A lower bound from overlapping impurity models for an open chain of 14 sites in the Hubbard model

The 14 sites have one orbital each, and the 13 bonds are 1–2–…–14. The Hamiltonian is H = −t Σ hᵢⱼ + U Σ nᵢ↑nᵢ↓, where hᵢⱼ = Σσ (c†ᵢσ cⱼσ + h.c.) hops along a bond. Here t = 1 and U = 4, so energies are in units of t.

We bound E₀, the lowest energy of this finite lattice model with eight electrons, by writing H as small impurity models plus free electrons.

Bounds are rounded outwards (lower ones down, upper ones up). Gaps and their percentages come from the printed numbers.

The one-electron levels are ±1.956, ±1.827, ±1.618, ±1.338, ±1, ±0.618 and ±0.209, so eight free electrons close a shell below a gap of 0.338. The best determinant found, which breaks spin symmetry with |n↑ − n↓| up to 0.52, gives −9.427 and a matrix-product state of bond dimension 320 gives E₀ ≤ −10.701. The difference, 1.274, serves as the correlation energy.

Let P be the spin-summed density matrix of free electrons at a temperature τ. For τ = 1, the best of seven tried for single sites, the chemical potential is −1.29 and the occupations, each rounded from its full value, are 1.32, 1.26, 1.16, 1.02, 0.85, 0.67, 0.51, 0.36, 0.26, 0.18, 0.13, 0.10, 0.08 and 0.07. In P, site i is tied to just one other orbital, its bath fᵢ ∝ Σ Pᵢⱼcⱼ over j ≠ i. Since 4n↑n↓ = 2(n − 1)² + 2(n − 1), we take from H, for each site, the two-orbital piece 2(nᵢ − 1)² − vΣσ(c†ᵢσfᵢσ + h.c.) + a(nᵢ − 1) + b(Σσ f†ᵢσfᵢσ − 1), with fᵢ normalized. What remains has no interaction, and the lowest energies of all the parts add up to a lower bound, although the fᵢ overlap. A piece's lowest energy is taken over all electron numbers. Below, fᵢ is row i of 100P, rounded and without its smallest entries, for the first of the equivalent sites; v, a and b are tuned; and the slack is the piece's mean in the symmetry-averaged trial state less its bound.

sites | fᵢ ∝ | v | a | b | energy ≥ | slack
1, 14 | 33c₂ + 7c₃ | 0.44 | 2.4 | 0.22 | −0.7592 | 0.039
2, 13 | 33c₁ + 32c₃ + 7c₄ | 0.73 | 2.24 | 0.43 | −1.0712 | 0.058
3, 12 | 32c₂ + 32c₄ + 7c₁ + 7c₅ | 0.71 | 2.27 | 0.41 | −1.0535 | 0.056
4, 11 | 32c₃ + 32c₅ + 7c₂ + 7c₆ | 0.68 | 2.25 | 0.39 | −1.0036 | 0.047
5, 10 | 32c₄ + 32c₆ + 7c₃ + 7c₇ | 0.66 | 2.24 | 0.37 | −0.9712 | 0.065
6, 9 | 32c₅ + 32c₇ + 7c₄ + 7c₈ | 0.66 | 2.24 | 0.38 | −0.9738 | 0.073
7, 8 | 32c₆ + 32c₈ + 7c₅ + 7c₉ | 0.67 | 2.25 | 0.38 | −0.9882 | 0.052

The 14 pieces add up to at least −13.6414. H's one-body matrix less theirs has eigenvalues e = −3.0365, −2.9313, −2.8086, −2.7055, −2.6988, −2.6975, −2.6665, −2.6635, −2.6425, −2.6065, −2.5451, −2.4571, −2.3063 and −2.1744, and the remainder is Σ e(n − 1) over those orbitals, plus (U/2)(8 − 14) = −12. With 8 electrons Σ e(n − 1) is at least 13.976, so E₀ ≥ −12 + 13.976 − 13.6414 = −11.6654. The 14 pieces' slacks add up to 0.780, which is 81% of the 0.9644 between this and the upper bound. The pieces take so much hopping that the gap at the Fermi level shrinks from 0.338 to 0.0067 in the remainder.

With P unrounded, τ sets how far the baths reach. A piece can also be a bond with its baths (orthogonalized to it and each other), any one-body terms and tuned shares of U. Each bound is found and verified in about 0.2 s for sites and 1 s for bonds, and gaps are shares of the correlation energy.

τ | neighbours' share of Σ Pᵢⱼ², i ≠ j | E₀ ≥ from 14 sites | gap | E₀ ≥ from 13 bonds | gap
0.1 | 69% | −12.434 | 136% | −11.699 | 78%
0.2 | 75% | −12.239 | 121% | −11.602 | 71%
0.3 | 80% | −12.064 | 107% | −11.499 | 63%
0.5 | 88% | −11.823 | 88% | −11.422 | 57%
0.7 | 92% | −11.701 | 78% | −11.402 | 55%
1 | 96% | −11.624 | 72% | −11.378 | 53%
2 | 99% | −11.674 | 76% | −11.380 | 53%

At τ = 1, the 12 connected triples with their baths (up to six orbitals, 34 s) give E₀ ≥ −10.991, a gap of 23%. Without baths, the bounds and gaps are −13.480 (218%) for sites, −12.933 (175%) for bonds, −11.609 (71%) for triples and −11.263 (44%) for connected sets of four. At best, −10.991 ≤ E₀ ≤ −10.701. At other U, the best of those temperatures give:

U | best determinant | E₀ ≤ | τ | E₀ ≥ from sites | gap | τ | E₀ ≥ from bonds | gap
0.5 | −12.8821 | −12.9230 | 0.1 | −13.0591 | 333% | 0.2 | −12.9906 | 165%
1 | −12.289 | −12.445 | 0.5 | −12.753 | 197% | 0.3 | −12.622 | 113%
2 | −11.130 | −11.685 | 1 | −12.195 | 92% | 0.7 | −12.069 | 69%
8 | −8.357 | −9.769 | 1 | −11.240 | 104% | 2 | −10.717 | 67%